Dicke model of 2 + 50 qubits with a direct dipole coupling

Qubits with Pauli matrices X, Y, Z form groups of N = 2 and 50, and Σₛ sums over group s. They couple to an untruncated mode through q = a + a† and yₛ = ΣₛXᵢ/√Nₛ. In units of a's quantum,
H = a†a + 0.75Σ₁Zᵢ + 2Σ₂Zᵢ + 0.6qy₁ + 0.25qy₂ + 0.5y₁².
Enclose the ground energy E over all spin sectors, and ⟨q²⟩.

Bounds and percentage ranges are rounded outwards (lower ends down, upper ends up), and product states' energies are rounded up. Gaps and percentage errors come from the printed numbers.

With |A|² = A†A, a†a = |a − a†|²/4 + q²/4 − 1/2, so the commuting coordinates x = (q, y₁, y₂) have the potential xᵀKx/4, with K = [1, 1.2, 0.5; 1.2, 2, 0; 0.5, 0, 0]. The qubits' splittings are Δ = 1.5, 4. If each group were an oscillator (Holstein–Primakoff), the squared frequencies would be the eigenvalues of diag(1, 1.5, 4)(K + diag(0, 1.5, 4)), so z³ − 22.25z² + 102.09z − 44.19 = 0 and z ≈ 0.482, 5.70, 16.1. The unrounded roots estimate E as (Σ√z − 6.5)/2 − 101.5 ≈ −101.2047. A product state with ⟨X⟩ = 0, 0, and each mode in its best Gaussian state, gives E ≤ −101.0000. Ritz's method on 1488 permutation-symmetric states about it gives E ≤ −101.1958, a gain of C ≈ 0.196.

From below, subtract |A|²/4 for one operator A on each mode and each qubit, as if the ground state were a Gaussian in x.
For a: A = (a − a†) + 0.838q + 0.461y₁ + 0.104y₂. Its commutator leaves (0.838 − 1)/2 = −0.081.
For a qubit of group 1: A = −icY + 0.923(X − y₁/√2) + (0.503q + 1.624y₁ − 0.009y₂)/√2. Its own X has the weight 0.923 + (1.624 − 0.923)/2 = 1.2735, so c = 1.5/1.2735 ≈ 1.1779 makes the commutator supply 0.75Z. In the sum over the group, Σ(X − y/√N)² = N − y² and its cross terms cancel, so the group costs 2(c² + 0.923²)/4 ≤ 1.1197.
For a qubit of group 2: A = −icY + 2.002(X − y₂/√50) + (0.209q − 0.017y₁ + 1.998y₂)/√50. Its own X has the weight 2.002 + (1.998 − 2.002)/50 = 2.00192, so c = 4/2.00192 ≈ 1.998082, and the cost is 50(c² + 2.002²)/4 ≤ 100.0042.
Let W's rows be the linear forms in x that end each A. What is left of K is
K + diag(0, 0.923², 2.002²) − WᵀW = [0.001066, 0.000363, −0.000207; 0.000363, 0.001743, 0.000638; −0.000207, 0.000638, 0.005103].
That is positive semidefinite, with the nonzero pivots 0.0011, 0.0016, 0.0048, so E ≥ −0.081 − 1.1197 − 100.0042 = −101.2049.

With more digits, and with parts of W left out:
restriction | lower bound | gap/C | time
no x in the mode's A (adiabatic) | −101.582 | 2.0 | 10 ms
W diagonal | −102.160 | 4.9 | 10 ms
no q in the qubits' A | −101.446 | 1.3 | 10 ms
no y in the mode's A | −101.257 | 0.31 | 10 ms
no restriction | −101.2027 | 0.035 | 10 ms
The oscillator estimate is too low by 1.0% to 4.6% of C.

Re-optimized squares give H + 0.05q² ≥ −101.1363 and H − 0.05q² ≥ −101.2864. Subtracting E ≤ −101.1958 and dividing shows 1.19 ≤ ⟨q²⟩ ≤ 1.812 in the ground state, where a's vacuum has 1.

With one thing changed, and C taken afresh in each row:
change | product state's ⟨X⟩ | its energy | oscillator estimate | E | gap/C
mode–qubit couplings × 0.25 | 0, 0 | −101.00000 | −101.10966 | [−101.08735, −101.08697] | 0.0044
× 0.5 | 0, 0 | −101.0000 | −101.1262 | [−101.1068, −101.1053] | 0.014
× 0.75 | 0, 0 | −101.0000 | −101.1561 | [−101.1426, −101.1391] | 0.025
× 1.5 | 0.841, 0.066 | −101.290 | unstable | [−101.610, −101.509] | 0.46
× 2 | 0.974, 0.153 | −103.001 | unstable | [−103.242, −103.067] | 2.7
each N × 4 | 0, 0 | −405.5000 | −405.7047 | [−405.7044, −405.7027] | 0.0084
each N × 20 | 0, 0 | −2029.50000 | −2029.70473 | [−2029.70468, −2029.70434] | 0.0017